Onsager's bound for 58 ions in a round harmonic trap

58 classical point ions move in three dimensions: 50 of kind A (charge q = 1) and 8 of kind B (charge q = 13). A pair at distance r has the energy qq′/r, and the trap gives each particle qρ²/2, where ρ is its distance from the centre. Enclose the lowest energy E₀.

Bounds are rounded outwards (lower ones down, upper ones up). Gaps come from the printed bounds, and shares of the gap are rounded so that they add up.

Onsager's idea is to smear each charge over a ball of radius a. By Newton's theorem that can only lower the repulsions, and it adds the self-energy 3q²/(5a). The result is a charged fluid, whose energy is convex in its density, so it can't lie below the fluid's equilibrium.

The fluid. A layer that encloses the charge y balances at ρ³ = y, and adds (3/2)(y²)^(1/3) per unit charge, whose integral is 0.9(y⁵)^(1/3). Here y runs from 0 to 154, so ρ runs from 0 to 5.3601 and the energy is 3982.08.

Smearing also raises a particle's trap energy by (3/10)qa². The two costs are least at a³ = q, when the ball has the fluid's density, and then total 0.9q²/a. The table uses the unrounded a.
kind | a | cost each | cost in all
A | 1 | 0.9 | 45.00
B | 2.3513 | 64.68667 | 517.49
Subtracting 562.49 gives E₀ ≥ 3419.59.

The best of 300 numerical descents gives 3419.59 ≤ E₀ ≤ 3423.30. Its particles lie at these ρ:
kind | fluid | crystal | 2a | median distance to the nearest particle of any kind
A | 0.00–5.36 | 2 at 0.71, 2 at 2.93, 46 at 4.55–4.83 | 2.00 | 1.75
B | 0.00–5.36 | 8 at 3.45 | 4.70 | 2.91

Overlapping balls account for 11.4% of the gap (uncertified, from unrounded values): 71 AA pairs within 2.00, the closest at 1.42 (1.1%); 96 AB pairs within 3.35, the closest at 2.91 (4.1%) and 16 BB pairs within 4.70, the closest at 4.16 (6.2%). The rest is the smeared crystal's energy above the fluid's. Relative to the correlation energy, 558.8, by which the crystal undercuts the 3982.08 of the fluid, the gap is 0.66%. Other shapes, each at its best size, do no better:
smearing | lower bound | gap
hollow spheres | 3391.5 | 5.7%
Gaussian clouds | 3400.5 | 4.1%
balls of one radius, 2.088 | 3377.7 | 8.2%

By the virial theorem the trap holds a third of E₀, so in any ground state its energy is between 1139.86 and 1141.10.